Quantum Max Cut on a graph with 11 vertices and 16 edges

On 11 qubits, hᵢⱼ = (1 − SWAPᵢⱼ)/2 projects on a singlet. Bound the top eigenvalue λ of Σ hᵢⱼ over the 16 edges 1–2, 1–7, 2–3, 2–5, 2–10, 3–4, 4–5, 4–6, 4–9, 6–7, 7–8, 7–9, 7–10, 7–11, 8–9, 10–11.

Bounds are rounded outwards (lower ones down, upper ones up). Percentages come from the printed bounds, and the share of λ that the matching achieves is rounded down.

Any state's score bounds λ from below. A maximum cut, {1,3,5,6,8,9,10,11} | {2,4,7}, misses 8–9, 10–11, and scores 14/2 as a product state. Singlets on the matching 2–5, 3–4, 6–7, 8–9, 10–11 leave 1/4 on the other edges, and score 5 + 11/4 = 7.75.

From above, a star of d edges has Σh ≤ (d+1)/2, so the positive parts of 2⟨h⟩ − 1 form a fractional matching. Its dual, yᵢ + yⱼ ≥ 1 with y = 1 on {2,4,7,9,11} (0 elsewhere), gives λ ≤ (16 + 5)/2 = 10.5.

Squares of Hermitian operators are nonnegative, and expand by h² = h and {hᵢⱼ, hᵢₖ} = (hᵢⱼ + hᵢₖ − hⱼₖ)/2. Images are under the 4 symmetries generated by (3 5) and (1 6)(2 4)(8 11)(9 10).
  (5 − 2(h₁,₂ + h₂,₃ + h₂,₅ + h₂,₁₀))² = 25 − 10(h₁,₂ + h₂,₃ + h₂,₅ + h₂,₁₀) − 2(h₁,₃ + h₁,₅ + h₁,₁₀ + h₃,₅ + h₃,₁₀ + h₅,₁₀), weight 3, 2 images
  (3 − 2(h₁,₇ + h₆,₇))² = 9 − 6(h₁,₇ + h₆,₇) − 2h₁,₆, weight 5
  (3 − 2(h₇,₈ + h₇,₉ + h₈,₉))² = 9 − 6(h₇,₈ + h₇,₉ + h₈,₉), weight 5, 2 images
The weighted sum is ≥ 0, with constant 2×3×25 + 5×9 + 2×5×9 = 285. Dropping non-edges, each coefficient of −h should reach 30:
  1–2, 4–6: 3×10 = 30
  1–7, 6–7: 5×6 = 30
  2–3, 2–5, 3–4, 4–5: 3×10 = 30
  2–10, 4–9: 3×10 = 30
  7–8, 7–11: 5×6 = 30
  7–9, 7–10: 5×6 = 30
  8–9, 10–11: 5×6 = 30
So λ ≤ 285/30 = 9.5.

Diagonalization certifies 9.05736 ≤ λ ≤ 9.05737. Measured from the lower end, the stars are 16% off and these squares 4.9%. At level k of a hierarchy, a semidefinite program finds the best sum of squares of degree-k polynomials in Paulis or swaps:
  Pauli level 1 (26 moments): λ ≤ 13.5565, 50% off
  swap level 1 (392 moments, 0.1 s): λ ≤ 9.1564, 1.1% off
  Pauli level 2 (392 moments, 0.2 s): λ ≤ 9.1004, 0.48% off
  swap level 1 plus products of two edges (1205 moments, 2 s): λ ≤ 9.05759, 0.0025% off

Uncertified ⟨h⟩ at swap level 1 (in brackets, the top eigenstate), for one edge of each symmetry class: 0.60 (0.58) on 1–2, 0.71 (0.72) on 1–7, 0.65 (0.66) on 2–3, 0.50 (0.47) on 2–10, 0.24 (0.15) on 7–8, 0.36 (0.38) on 7–9, 0.88 (0.93) on 8–9.

Total spin 11/2 scores 0. For each lower total spin S, the top eigenvalue, and its bound from swap level 1 with ⟨hS²⟩ = S(S+1)⟨h⟩ imposed:
  S = 9/2, irrep [10,1], dimension 11 − 1 = 10: 3.619; bound 3.619
  S = 7/2, irrep [9,2], dimension 55 − 11 = 44: 6.371; bound 6.434
  S = 5/2, irrep [8,3], dimension 165 − 55 = 110: 8.444; bound 8.502
  S = 3/2, irrep [7,4], dimension 330 − 165 = 165: 8.791; bound 8.958
  S = 1/2, irrep [6,5], dimension 462 − 330 = 132: 9.057; bound 9.125
Only S = 1/2 has a bound reaching λ.

By the printed squares alone, the matching achieves 7.75/9.5 ≥ 81.5% of λ.